A one-dimensional cluster A₂B with contact forces

The real line holds two bosons A of mass 3 and one particle B of mass 2. H = Σpᵢ²/2mᵢ + Σgᵢⱼδ(xᵢ − xⱼ) over three pairs (ħ = 1), where g(AA) = −2 and g(AB) = −1. Is A₂B stable, and where is the bottom E of its spectrum?

Decimal bounds, including those on the margin of stability, are rounded outwards (lower ones down, upper ones up). Percentages come from the printed bounds.

A pair of reduced mass μ has the cusp exp(−κ|x|), with κ = −μg: κ(AA) = 2 × 3/2 = 3 and κ(AB) = 1 × 6/5 = 6/5. So A₂ is bound at −½ × 3 × 2 = −3 and AB is bound at −½ × 6/5 × 1 = −3/5.

Hall–Post: the internal kinetic energy is the sum of the pairs' relative ones with weights (mᵢ + mⱼ)/8, and each weight divides that pair's energy. That gives E ≥ −3/(3/4) − 2 × (3/5)/(5/8) = −148/25 = −5.9200.

Barta: E is at least the least Hψ/ψ of any positive ψ. The product ψ of the three cusps cancels every δ, and decays in each gap at the rate a = Σκ of the pairs spanning it. With vᵢ = −∂ᵢ ln ψ/mᵢ, the two orderings up to reflection have
ordering | a | v | Hψ/ψ = −Σ½mv² | probability
AAB | 21/5, 12/5 | −7/5, 3/5, 6/5 | −147/50 − 27/50 − 36/25 = −123/25 | 7/9
ABA | 21/5, 21/5 | −7/5, 0, 7/5 | −147/50 − 147/50 = −147/25 | 2/9
The least value, in ABA, proves E ≥ −147/25 = −5.8800. The probabilities go as 1/Πa, halved for ABA with no separate mirror image, and averaging gives E ≤ −77/15 ≤ −5.1333.

The v need not be a gradient. Squaring ∂ᵢ + mᵢvᵢ proves E ≥ −max Σ½mv² whenever the separation speeds of two neighbours, before and after their exchange, add up to at least −2g: 4 for AA and 2 for AB. The optimum rounds to this, with v reversed and negated in mirror images.
ordering | v | Σ½mv²
AAB | −1.42, 0.58, 1.27 | 5.1421
ABA | −1.31, 0, 1.31 | 5.1483
In AAB, for instance, AA has 2 × 2 = 4 and AB has 0.69 + 1.31 = 2 with ABA. Hence E ≥ −5.1483.

For an upper bound, let the rate in a gap depend freely on the two groups that it separates: a = 4.2 for A–AB and 2.5 for B–A₂.
ordering | probability | v | Σ½mv² | contacts Σga
AAB | 0.7706 | −1.4, 17/30, 1.25 | 4.984 | −8.4 − 2.5 = −10.9
ABA | 0.2294 | −1.4, 0, 1.4 | 5.880 | −4.2 − 4.2 = −8.4
The unrounded entries give E ≤ −5.1369, and sums of 3, 8 and 24 such functions, with identical particles told apart and then symmetrized, give −5.1381, −5.1392 and −5.1395 (0.47 s).

Against E ≤ −5.1395, relative gaps are 15% for Hall–Post, 14% for Barta and 0.080% for the unrounded v, whose bound is −5.1436 (6 ms). Uncertified, the optimum's multipliers (and the trial state) give probability 0.756 (0.765) to AAB and 0.244 (0.235) to ABA, while ⟨δ⟩ is 3.23 (3.22) for AA and 1.92 (1.92) for AB.

Thresholds are −3 for B + A₂ and −3/5 for A + AB. So A₂B is stable, by at least 2.1395 and at most 2.1436, against B + A₂.